Bounding an observable with 2-RDM conditions: 6 electrons in 6 orbitals of acrylic acid with its C2–C3 bond stretched to 1.75 Å

Acrylic acid (C₃H₄O₂, SMILES C=CC(=O)O, with its heavy atoms numbered from the left), with its C2–C3 bond stretched from 1.48 to 1.75 Å. Bond lengths in Å: C1–C2 1.32; C3–O4 1.20. We keep 6 electrons in 6 delocalized RHF/6-31G* orbitals, named by their main parts, and freeze the other 32. Filled in the mean field: 1 = σ(C2–C3), 2 = π(C3–O4), 3 = π(C1–C2). Empty: 4 = π*(C1–C2) − π*(C3–O4), 5 = π*(C1–C2) + π*(C3–O4), 6 = σ*(C2–C3).

H = Σ h_pq E_pq + ½ Σ (pq|rs)(E_pq E_rs − δ_qr E_ps), where E_pq = a_p†a_q + b_p†b_q, and a and b annihilate up and down electrons. Our bounds are for this finite model, defined by these rounded integrals, with h_pq = h_qp, (pq|rs) = (qp|rs) = (rs|pq) and all others zero. Repulsion integrals under 12 were replaced by their mean field. All energies are in millihartree.
h11 = −2663, h22 = −2198, h33 = −1922, h44 = −1758, h55 = −1756, h66 = −1991, h16 = 24, h23 = 4, h24 = 57, h25 = −51, h34 = 174, h35 = 141, h45 = 135
(11|11) = 644, (11|22) = 335, (11|33) = 343, (11|44) = 377, (11|55) = 407, (11|66) = 593, (22|22) = 584, (22|33) = 223, (22|44) = 336, (22|55) = 359, (22|66) = 340, (33|33) = 434, (33|44) = 345, (33|55) = 341, (33|66) = 361, (44|44) = 362, (44|55) = 368, (44|66) = 382, (55|55) = 390, (55|66) = 420, (66|66) = 595
(12|12) = 12, (13|13) = 13, (14|14) = 29, (15|15) = 18, (16|16) = 156, (23|23) = 29, (24|24) = 68, (25|25) = 67, (34|34) = 75, (35|35) = 68, (36|36) = 12, (45|45) = 151, (46|46) = 17, (56|56) = 27
(11|16) = −26, (11|23) = 18, (11|24) = −70, (11|25) = 46, (11|34) = −65, (11|35) = −65, (11|45) = −34, (22|16) = −70, (22|23) = −82, (22|24) = 67, (22|25) = −56, (22|34) = −51, (22|35) = 18, (22|45) = −146, (33|16) = 71, (33|23) = 43, (33|34) = 16, (33|35) = −25, (33|45) = 111, (44|25) = 13, (55|16) = −16, (55|24) = −24, (55|25) = 19, (55|34) = −23, (55|35) = −25, (55|45) = −21, (66|23) = 17, (66|24) = −61, (66|25) = 37, (66|34) = −66, (66|35) = −73, (66|45) = −21
(12|14) = −17, (12|56) = −15, (13|14) = −15, (13|56) = −13, (14|56) = 25, (15|46) = 17, (16|23) = 25, (16|24) = 16, (16|25) = −36, (16|34) = −14, (16|35) = −36, (16|45) = 100, (23|24) = −27, (23|25) = 21, (23|35) = −14, (23|45) = 50, (24|25) = −63, (24|35) = 29, (25|34) = 16, (34|35) = 59, (34|45) = 37

We want two-sided bounds on A = m2n5, a charge correlation of π(C3–O4) and orbital 5, in the lowest singlet. Which conditions matter for it? The variational 2-RDM (two-electron reduced density matrix) lower bound, or bootstrap, is a semidefinite program. Its unknowns are the one- and two-body moments (expectation values), and it minimizes ⟨H⟩ under conditions that the true state meets. The moments that it finds, the minimizer, need not be those of any state. They can be taken real, and averaged over spin rotations and the changes of orbitals' signs that leave H unchanged. We start with the sum rules ⟨N⟩ = 6, ⟨E_pq N⟩ = 6⟨E_pq⟩ and ⟨S²⟩ = 0, and with ⟨O†O⟩ ≥ 0 for every O that removes two electrons (the P condition), adds two (Q) or moves one (G). To bound A, we minimize ⟨A⟩ or ⟨−A⟩ instead, with the ceiling ⟨H⟩ ≤ −8478.46, which is just above the energy of the trial state. At each step we try further conditions, going on to larger ones, up to a limit, if none gains much. We shortlist them by their results, and from that list keep the cheapest that narrows the range at least three quarters as much as the best. Tables also give the gain in the energy bound.

For orbital 1, say, α1 = a1†a1, β1 = b1†b1, α1′ = 1 − α1, n1 = E11, m1 = 2 − n1, S1 is its spin, and z1, s1 and d1 project on zero, single and double occupation. A configuration lists the number of electrons in each orbital. We compare with a trial state, here the lowest singlet eigenvector, at −8478.470. Its main configurations, with their weights rounded down, are 222000 92.5%, 220200 1.4%, 220110 1.4%, 022002 1.0%, 202110 0.80%, 220020 0.56%. Numbers are computed in floating point unless they are called proved. Proved bounds are rounded outwards. Unproved energies and gains can be off by 1 in their last digit, as we round them so that they add up. Working uses the printed numbers, an expectation value given without working uses the unrounded moments, and a 0 may be a small number rounded.

The trial state has ⟨A⟩ = 0.0420. Adding λA to H, made Hermitian, would change its energy by λ⟨A⟩ − ½χλ² to second order, with χ = 0.218 per hartree. So actual states with a small extra energy g can shift ⟨A⟩ by about √(2χg). P, Q and G bound the energy by −8483.887, which is g = 5.427 below the ceiling, and that suggests a range of ±0.0486. Diagonalizing H + λA for all λ shows that actual singlet states within that g shift it by −0.0335 and +0.0651 at most.

Step 1. The range is 0.0126 to 0.1608, a width of 0.1482. We always look at the end that is further from the trial state's value. Here that is the upper end, the minimizer of ⟨−A⟩. We show a few of the moments, rounded, in units of 10⁻⁵. We mostly pick ones that differ a lot from the trial state's, or that A or a test below depends on.
moment | meaning | trial state | minimizer
z1 | σ(C2–C3) empty | 1134 | 1483
m1m2 | holes in σ(C2–C3) times holes in π(C3–O4) | 359 | 3581
m2m3 | holes in π(C3–O4) times holes in π(C1–C2) | 716 | 13632
m2n5 | holes in π(C3–O4) times electrons in orbital 5 | 4198 | 16084
n4n5 | electrons in orbital 4 times electrons in orbital 5 | 2989 | 14628
S1·S6 | spin correlation of σ(C2–C3) and σ*(C2–C3) | −328 | −435
E42E52 | electrons from π(C3–O4) to orbital 4 and from π(C3–O4) to orbital 5 | 12853 | 18764
Against the trial state, the minimizer changes the terms of H that move no electrons by +21.06. Among the others, it saves most on moving two electrons from π(C3–O4) to orbitals 4 and 5 (−7.45), then a pair from π(C3–O4) to orbital 5 (−4.12), then a pair from π(C1–C2) to orbital 5 (−3.09).
With K = n4 + n5 + n6 electrons excited, ⟨K(K − 1)⟩/⟨K⟩ would be 1 for double excitations alone. It is 1.07 in the trial state and 2.78 in the minimizer, whose excitations come in larger bunches.

To find the numbered tests, we scan thousands of simple inequalities at the minimizer, and pick a few that it breaks, favouring short ones with a large estimated gain.

(1) The spin of σ*(C2–C3) can couple to σ(C2–C3) only while that holds one electron, and S1·S6 is −¾ in a singlet and ¼ in a triplet. So S1·S6 ≥ −¾ s1.
⟨¾ s1 + S1·S6⟩ = ¾(505) + (−435) ≈ −56, which is impossible. The trial state gives 6.1.

Erdahl's T1 condition is ⟨O†O + OO†⟩ ≥ 0 for any sum O of products of three annihilators. The three-body terms cancel.
(2) This tests the amplitude for moving two electrons from π(C3–O4) to orbitals 4 and 5 with the T1 operators u = a2b2a5, v = a3b3a4 and w = a4a5b5, writing (u,v) for ⟨u†v + vu†⟩.
(u,u) = ⟨α2β2α5 + α2′β2′α5′⟩ = ⟨½ n5 + z2 − ½ m2n5⟩ = ½(8853) + 4026 − ½(16084) = 410.5
(v,v) = ⟨α3β3α4 + α3′β3′α4′⟩ = ⟨½ n4 + z3 − ½ m3n4⟩ = ½(9118) + 4491 − ½(16557) = 771.5
(w,w) = ⟨α4α5β5 + α4′α5′β5′⟩ = ⟨1 − ½ n4 − n5 + d5 + ½ n4n5⟩ = 100000 − ½(9118) − 8853 + 4075 + ½(14628) = 97977
(u,v) = 0
(u,w) = ⟨−a4†b5†b2a2⟩ = ⟨−½ E42E52⟩ = −½(18764) = −9382
(v,w) = ⟨a5†b5†b3a3⟩ = ⟨½ E53²⟩ = ½(−19533) = −9766.5
For O = 6u + 5v + w, (O,O) = 36(410.5) + 25(771.5) + 97977 + 60(0) + 12(−9382) + 10(−9766.5) = −78206.5, which is impossible. The trial state gives 83741.

(3) An odd number of electrons in σ(C2–C3), π(C3–O4) and σ*(C2–C3) leaves a net spin. With Y = m1 − m2 − n6 + 1 and T = S1 − S2 + S6, Y + 2Tz is odd, so its square is at least 1, and averaging over rotations gives 3Y² + 4T² ≥ 3.
⟨Y²⟩ = ⟨1 + 3 m1 − m2 − n6 + 2 z1 + 2 z2 + 2 d6 − 2 m1m2 − 2 m1n6 + 2 m2n6⟩ = 100000 + 3(3470) − 8787 − 3456 + 2(1483) + 2(4026) + 2(1382) − 2(3581) − 2(6269) + 2(2926) = 98101
⟨T²⟩ = ⟨¾ s1 + ¾ s2 + ¾ s6 − 2 S1·S2 + 2 S1·S6 − 2 S2·S6⟩ = ¾(505) + ¾(735) + ¾(691) − 2(−99) + 2(−435) − 2(115) ≈ 546
⟨3Y² + 4T² − 3⟩ = 3(98101) + 4(546) − 300000 = −3513, which is impossible. The trial state gives 982.

T2 is like T1, but for products of a creator followed by two annihilators. Braces limit O to some orbitals. Three sets in braces give the orbitals for each of O's three factors. Doublet or quartet limits O to that spin. We can ask that a few orbitals have a positive reduced density matrix, with only the electron numbers and spins that the other orbitals can complete. Its higher moments are new unknowns, shared with any other condition on those orbitals. The Brillouin conditions are ⟨[H, E_pq]⟩ = 0, which holds in any eigenstate.
A condition's cost is its number of Lagrange multipliers: one for an equation or inequality, and r(r + 1)/2 for each spin block with r rows, which makes 2034 for P, Q and G.
To search for good orbitals for a type of condition, we estimate the gains of many choices for the end that we look at, solve with up to three of the most promising, and list the best for that end. Other candidates may just take the orbitals of a numbered test. In all we solve with 12 conditions, and list 8.
condition | cost | energy gain | least ⟨A⟩ | greatest ⟨A⟩ | width
(2) alone | 1 | 0.000 | 0.0126 | 0.1531 | 0.1405
(2) with any coefficients | 6 | 0.000 | 0.0126 | 0.1527 | 0.1401
Brillouin conditions | 15 | 0.000 | 0.0137 | 0.1606 | 0.1469
density matrix of {1,6} | 15 | 0.066 | 0.0128 | 0.1603 | 0.1475
(1) for every choice of orbitals | 30 | 0.121 | 0.0129 | 0.1605 | 0.1476
quartet T2 on {3,4,5} | 45 | 0.434 | 0.0132 | 0.1477 | 0.1345
(3) for every choice of orbitals | 60 | 0.043 | 0.0129 | 0.1596 | 0.1467
T1 on {3,5}{4,5}{2,3,4} | 130 | 1.326 | 0.0142 | 0.1281 | 0.1139
The Brillouin conditions close 0% of the energy gap, and 1% of the range. We keep T1 on {3,5}{4,5}{2,3,4}.

Step 2. We look at the upper end, the minimizer of ⟨−A⟩. The unit is now 10⁻⁴.
moment | meaning | trial state | minimizer
m1m3 | holes in σ(C2–C3) times holes in π(C1–C2) | 42 | 230
m1n6 | holes in σ(C2–C3) times electrons in σ*(C2–C3) | 483 | 635
m2m3 | holes in π(C3–O4) times holes in π(C1–C2) | 72 | 825
m2n5 | holes in π(C3–O4) times electrons in orbital 5 | 420 | 1281
E42E52 | electrons from π(C3–O4) to orbital 4 and from π(C3–O4) to orbital 5 | 1285 | 1860
⟨K(K − 1)⟩/⟨K⟩ is 2.27, against 1.07 in the trial state.

(4) This tests the amplitude for moving a pair from σ(C2–C3) to π(C1–C2) with the T2 operators u = a3†a1a6 and v = b1†b3a6.
(u,u) = ⟨α1α3′α6 + α1′α3α6′⟩ = ⟨½ m1 − ¼ m1m3 − ¼ m1n6 + ¼ m3n6 − ⅓ S1·S3 + ⅓ S1·S6 − ⅓ S3·S6⟩ = ½(348) − ¼(230) − ¼(635) + ¼(229) − ⅓(3) + ⅓(−41) − ⅓(−5) = 2
(v,v) = ⟨β1′β3α6 + β1β3′α6′⟩ = ⟨½ m3 − ¼ m1m3 + ¼ m1n6 − ¼ m3n6 − ⅓ S1·S3 + ⅓ S1·S6 − ⅓ S3·S6⟩ = ½(832) − ¼(230) + ¼(635) − ¼(229) − ⅓(3) + ⅓(−41) − ⅓(−5) = 447
(u,v) = ⟨a3†b3†b1a1⟩ = ⟨½ E31²⟩ = ½(227) = 113.5
For O = 6u − v, (O,O) = 36(2) + 447 − 12(113.5) = −843, which is impossible. The trial state gives 255.

(5) This tests the amplitude for moving a pair from σ(C2–C3) to π(C1–C2) with the T1 operators u = a1b1a6, v = a2b2a6 and w = a3b3a6.
(u,u) = ⟨α1β1α6 + α1′β1′α6′⟩ = ⟨½ n6 + z1 − ½ m1n6⟩ = ½(347) + 150 − ½(635) = 6
(v,v) = ⟨α2β2α6 + α2′β2′α6′⟩ = ⟨½ n6 + z2 − ½ m2n6⟩ = ½(347) + 372 − ½(326) = 382.5
(w,w) = ⟨α3β3α6 + α3′β3′α6′⟩ = ⟨½ n6 + z3 − ½ m3n6⟩ = ½(347) + 394 − ½(229) = 453
(u,v) = ⟨a2†b2†b1a1⟩ = ⟨½ E21²⟩ = ½(99) = 49.5
(u,w) = ⟨a3†b3†b1a1⟩ = ⟨½ E31²⟩ = ½(227) = 113.5
(v,w) = ⟨a3†b3†b2a2⟩ = ⟨½ E32²⟩ = ½(9) = 4.5
For O = 6u − v − w, (O,O) = 36(6) + 382.5 + 453 − 12(49.5) − 12(113.5) + 2(4.5) = −895.5, which is impossible. The trial state gives 381.

T2′ extends T2 by letting each of its two squares add its own single annihilators, on any of the same orbitals, to O.
We solve with 22 conditions, and list 10.
condition | cost | energy gain | least ⟨A⟩ | greatest ⟨A⟩ | width
(5) alone | 1 | 0.361 | 0.0148 | 0.1244 | 0.1096
Brillouin conditions | 15 | 0.007 | 0.0154 | 0.1268 | 0.1114
T2 on {1,3}†{6}{1,3} | 46 | 0.509 | 0.0154 | 0.1232 | 0.1078
T2′ on {1,6} | 81 | 0.041 | 0.0146 | 0.1278 | 0.1132
T1 on {1,4,5,6} | 220 | 0.604 | 0.0157 | 0.1203 | 0.1046
T2 on {1,2,3,4}†{1}{1,5,6} | 246 | 0.449 | 0.0154 | 0.1234 | 0.1080
doublet T2 on {1,6}†{2,5}{2,3,4} | 253 | 0.607 | 0.0152 | 0.1188 | 0.1036
density matrices of {1,3,6}, {2,4,5} and {3,4,5} | 315 | 0.724 | 0.0158 | 0.1016 | 0.0858
quartet T2 on {1,2,3,4,5}†{1,5,6}{3,5,6} | 465 | 0.685 | 0.0158 | 0.1186 | 0.1028
T2 on {4,5}†{2,3,4,5}{2,3,4,5} | 606 | 0.056 | 0.0143 | 0.1172 | 0.1029
We keep the density matrices of {1,3,6}, {2,4,5} and {3,4,5}.

Step 3. We look at the upper end, the minimizer of ⟨−A⟩.
moment | meaning | trial state | minimizer
d6 | σ*(C2–C3) doubly occupied | 110 | 135
m2 | holes in π(C3–O4) | 444 | 799
m1m2 | holes in σ(C2–C3) times holes in π(C3–O4) | 36 | 409
m2n5 | holes in π(C3–O4) times electrons in orbital 5 | 420 | 1016
E52² | a pair from π(C3–O4) to orbital 5 | −1268 | −2078
⟨K(K − 1)⟩/⟨K⟩ is 1.78, against 1.07 in the trial state.

(6) This tests the amplitude for moving a pair from σ(C2–C3) to σ*(C2–C3) with the T2 operators u = a2†a1a6, v = b1†b2a6 and w = b6†a1b2.
(u,u) = ⟨α1α2′α6 + α1′α2α6′⟩ = ⟨½ m1 − ¼ m1m2 − ¼ m1n6 + ¼ m2n6 − ⅓ S1·S2 + ⅓ S1·S6 − ⅓ S2·S6⟩ = 4
(v,v) = ⟨β1′β2α6 + β1β2′α6′⟩ = ⟨½ m2 − ¼ m1m2 + ¼ m1n6 − ¼ m2n6 − ⅓ S1·S2 + ⅓ S1·S6 − ⅓ S2·S6⟩ = 331
(w,w) = ⟨α1β2β6′ + α1′β2′β6⟩ = ⟨1 − ½ m1 − ½ m2 − ½ n6 + ¼ m1m2 + ¼ m1n6 + ¼ m2n6 − ⅓ S1·S2 + ⅓ S1·S6 − ⅓ S2·S6⟩ = 9600
(u,v) = ⟨a2†b2†b1a1⟩ = ⟨½ E21²⟩ = 38
(u,w) = ⟨a6†b6†b2a2⟩ = ⟨½ E62²⟩ = 243
(v,w) = ⟨a6†b6†b1a1⟩ = ⟨½ E61²⟩ = −1089
For O = 19u − 5v − w, (O,O) = 361(4) + 25(331) + 9600 − 190(38) − 38(243) + 10(−1089) = −8025, which is impossible. The trial state gives 4807.

(7) W = S1·S6 − S2·S6 vanishes unless σ*(C2–C3) has an unpaired electron. If only orbital 1 has one too, W ≥ −¾, and if only 2 has, W ≥ −¼. If both have, W is 0 in the quartet and ±½√3 in the doublets. So, rounding down, W ≥ −⅞ s6.
⟨⅞ s6 + S1·S6 − S2·S6⟩ = ⅞(58) + (−43) − 28 = −20.25, which is impossible. The trial state gives 4.1.

We solve with 27 conditions, and list 10. From a long list like this one we also drop some at random, but never the best of all for that end.
condition | cost | energy gain | least ⟨A⟩ | greatest ⟨A⟩ | width
(7) alone | 1 | 0.012 | 0.0158 | 0.1013 | 0.0855
Brillouin conditions | 15 | 0.002 | 0.0170 | 0.0987 | 0.0817
T2 on {1,2,3}†{1}{5,6} | 99 | 0.092 | 0.0162 | 0.1000 | 0.0838
(6) for every choice of orbitals | 120 | 0.083 | 0.0160 | 0.1002 | 0.0842
(7) for every choice of orbitals | 120 | 0.013 | 0.0158 | 0.1013 | 0.0855
T2 on {1,2,6}†{1,2}{2,6} | 276 | 0.198 | 0.0168 | 0.0992 | 0.0824
quartet T2 on {1,2,4,5,6}†{1,6}{2,4,6} | 325 | 0.733 | 0.0182 | 0.0940 | 0.0758
T1 on {1,2,4,5,6} | 875 | 0.723 | 0.0181 | 0.0921 | 0.0740
density matrices of {1,2,4,6} and {2,3,4,5} | 1720 | 1.800 | 0.0215 | 0.0773 | 0.0558
quartet T2 on {1,3,4,5}†{1,3,4,5,6}{2,3,4,5,6} | 1830 | 1.550 | 0.0203 | 0.0828 | 0.0625
We keep the density matrices of {1,2,4,6} and {2,3,4,5}.

Step 4. We look at the upper end, the minimizer of ⟨−A⟩.
moment | meaning | trial state | minimizer
m2 | holes in π(C3–O4) | 444 | 680
m2n5 | holes in π(C3–O4) times electrons in orbital 5 | 420 | 773
m3n6 | holes in π(C1–C2) times electrons in σ*(C2–C3) | 43 | 160
n5n6 | electrons in orbital 5 times electrons in σ*(C2–C3) | 52 | 195
E52² | a pair from π(C3–O4) to orbital 5 | −1268 | −1827
⟨K(K − 1)⟩/⟨K⟩ is 1.40, against 1.07 in the trial state.

(8) This tests the amplitude for moving an electron from π(C1–C2) to orbital 4 with the T1 operators u = a1b3a6, v = a1a2b6 and w = b1a4a6.
(u,u) = ⟨α1β3α6 + α1′β3′α6′⟩ = ⟨½ n6 + ¼ m1m3 − ¼ m1n6 − ¼ m3n6 − ⅓ S1·S3 + ⅓ S1·S6 − ⅓ S3·S6⟩ = 1
(v,v) = ⟨α1α2β6 + α1′α2′β6′⟩ = ⟨½ n6 + ¼ m1m2 − ¼ m1n6 − ¼ m2n6 + ⅓ S1·S2 − ⅓ S1·S6 − ⅓ S2·S6⟩ = 25
(w,w) = ⟨β1α4α6 + β1′α4′α6′⟩ = ⟨½ m1 − ¼ m1n4 − ¼ m1n6 + ¼ n4n6 − ⅓ S1·S4 − ⅓ S1·S6 + ⅓ S4·S6⟩ = 25
(u,v) = ⟨−a6†b3†b6a2⟩ = ⟨−⅙ E32n6 − ⅓ E62E36⟩ = 12
(u,w) = ⟨−a4†b1†b3a1⟩ = ⟨⅙ E43m1 − ⅓ E41E13⟩ = −16
(v,w) = 0
For O = 3u − v + w, (O,O) = 9(1) + 25 + 25 − 6(12) + 6(−16) − 2(0) = −109, which is impossible. The trial state gives 43.

(9) This tests the amplitude for moving two electrons from π(C1–C2) and orbital 5 to σ(C2–C3) and σ*(C2–C3) with the T2 operators u = b5†a1a6, v = b6†a3a6 and w = b6†a4a6.
(u,u) = ⟨α1β5′α6 + α1′β5α6′⟩ = ⟨½ n6 + ¼ m1n5 − ¼ m1n6 − ¼ n5n6 + ⅓ S1·S5 + ⅓ S1·S6 + ⅓ S5·S6⟩ = ½(295) + ¼(198) − ¼(535) − ¼(195) + ⅓(−2) + ⅓(−38) + ⅓(2) ≈ 1.8
(v,v) = ⟨α3α6β6′ + α3′α6′β6⟩ = ⟨½ n6 − d6 + ⅔ S3·S6⟩ = ½(295) − 122 + ⅔(−2) ≈ 24.2
(w,w) = ⟨α4α6β6′ + α4′α6′β6⟩ = ⟨½ n6 − d6 + ⅔ S4·S6⟩ = ½(295) − 122 + ⅔(−2) ≈ 24.2
(u,v) = ⟨−a1†b6†b5a3⟩ = ⟨−⅓ E13E65 − ⅙ E63E15⟩ = −⅓(67) − ⅙(15) ≈ −24.8
(u,w) = ⟨−a4†b5†b6a1⟩ = ⟨−⅓ E41E56 − ⅙ E51E46⟩ = −⅓(−19) − ⅙(−16) = 9
(v,w) = ⟨a4†a3α6 − a4†a3β6⟩ = ⟨−⅙ E43n6 − ⅓ E63E46⟩ = −⅙(13) − ⅓(−55) ≈ 16.2
For O = 3u + 2v − 2w, (O,O) = 9(1.8) + 4(24.2) + 4(24.2) + 12(−24.8) − 12(9) − 8(16.2) ≈ −325, which is impossible. The trial state gives 151.

The stability condition is ⟨[O†, [H, O]]⟩ ≥ 0 for every combination O of the E_pq, which keeps N and S and so can't lower the energy.
We solve with 28 conditions, and list 10.
condition | cost | energy gain | least ⟨A⟩ | greatest ⟨A⟩ | width
(8) alone | 1 | 0.035 | 0.0217 | 0.0768 | 0.0551
(9) with any coefficients | 6 | 0.066 | 0.0218 | 0.0760 | 0.0542
Brillouin conditions | 15 | 0.001 | 0.0225 | 0.0753 | 0.0528
T1 on {1}{6}{2,3,4} | 27 | 0.054 | 0.0218 | 0.0765 | 0.0547
T2 on {5,6}†{6}{1,3,4} | 99 | 0.115 | 0.0221 | 0.0753 | 0.0532
stability condition | 666 | 0.000 | 0.0215 | 0.0773 | 0.0558
T1 on {1,3,4,5,6} | 875 | 0.358 | 0.0236 | 0.0721 | 0.0485
quartet T2 on {4,5,6}†{1,3,4,5,6}{2,3,4,5,6} | 1035 | 0.443 | 0.0240 | 0.0705 | 0.0465
quartet T2 on {1,3,4,5,6} | 1275 | 0.398 | 0.0240 | 0.0715 | 0.0475
all of T1 | 2695 | 0.742 | 0.0262 | 0.0656 | 0.0394
We keep all of T1.

Step 5. We look at the upper end, the minimizer of ⟨−A⟩.
moment | meaning | trial state | minimizer
m2 | holes in π(C3–O4) | 444 | 609
n5 | electrons in orbital 5 | 524 | 648
m2n5 | holes in π(C3–O4) times electrons in orbital 5 | 420 | 656
E54 | an electron from orbital 4 to orbital 5 | 146 | 81
E42E52 | electrons from π(C3–O4) to orbital 4 and from π(C3–O4) to orbital 5 | 1285 | 1506

We solve with 24 conditions, and list 10.
condition | cost | energy gain | least ⟨A⟩ | greatest ⟨A⟩ | width
Brillouin conditions | 15 | 0.000 | 0.0270 | 0.0641 | 0.0371
density matrix of {1,2,3} | 105 | 0.001 | 0.0262 | 0.0656 | 0.0394
density matrices of {1,2,3}, {1,2,5}, {1,3,4} and {1,3,5} | 420 | 0.001 | 0.0262 | 0.0656 | 0.0394
T2′ on {1,2,3} | 606 | 0.000 | 0.0262 | 0.0656 | 0.0394
density matrix of {1,2,5,6} | 860 | 0.085 | 0.0268 | 0.0640 | 0.0372
T1 on {1,2,3,4,5} | 875 | 0.000 | 0.0262 | 0.0656 | 0.0394
T2 on {1,2,3,4,6}†{1,6}{1,4,5,6} | 2155 | 0.043 | 0.0266 | 0.0650 | 0.0384
T2′ on {2,3,4,5}†{1,6}{2,3,4,5} | 3454 | 0.052 | 0.0265 | 0.0643 | 0.0378
quartet T2 | 4095 | 0.057 | 0.0266 | 0.0642 | 0.0376
T2 on {2,3,4,5,6}†{1,2,5,6}{2,3,4,5} | 12015 | 0.118 | 0.0270 | 0.0628 | 0.0358
We keep T2 on {2,3,4,5,6}†{1,2,5,6}{2,3,4,5}.

For comparison, we add whole conditions to P, Q and G in place of ours.
condition | cost | energy gap | width | width with the Brillouin conditions too
all of T1 | 2695 | 1.289 | 0.0638 | 0.0622
all of T2′ | 30201 | 0.150 | 0.0175 | 0.0165

For the conditions that we kept, the Lagrange multipliers write A and −A as constants plus terms with nonnegative expectation values (sum-of-squares certificates, too long to print). Rounding them and the trial state, checking in exact arithmetic and rounding the result outwards proves 0.0269 ≤ ⟨A⟩ ≤ 0.0629.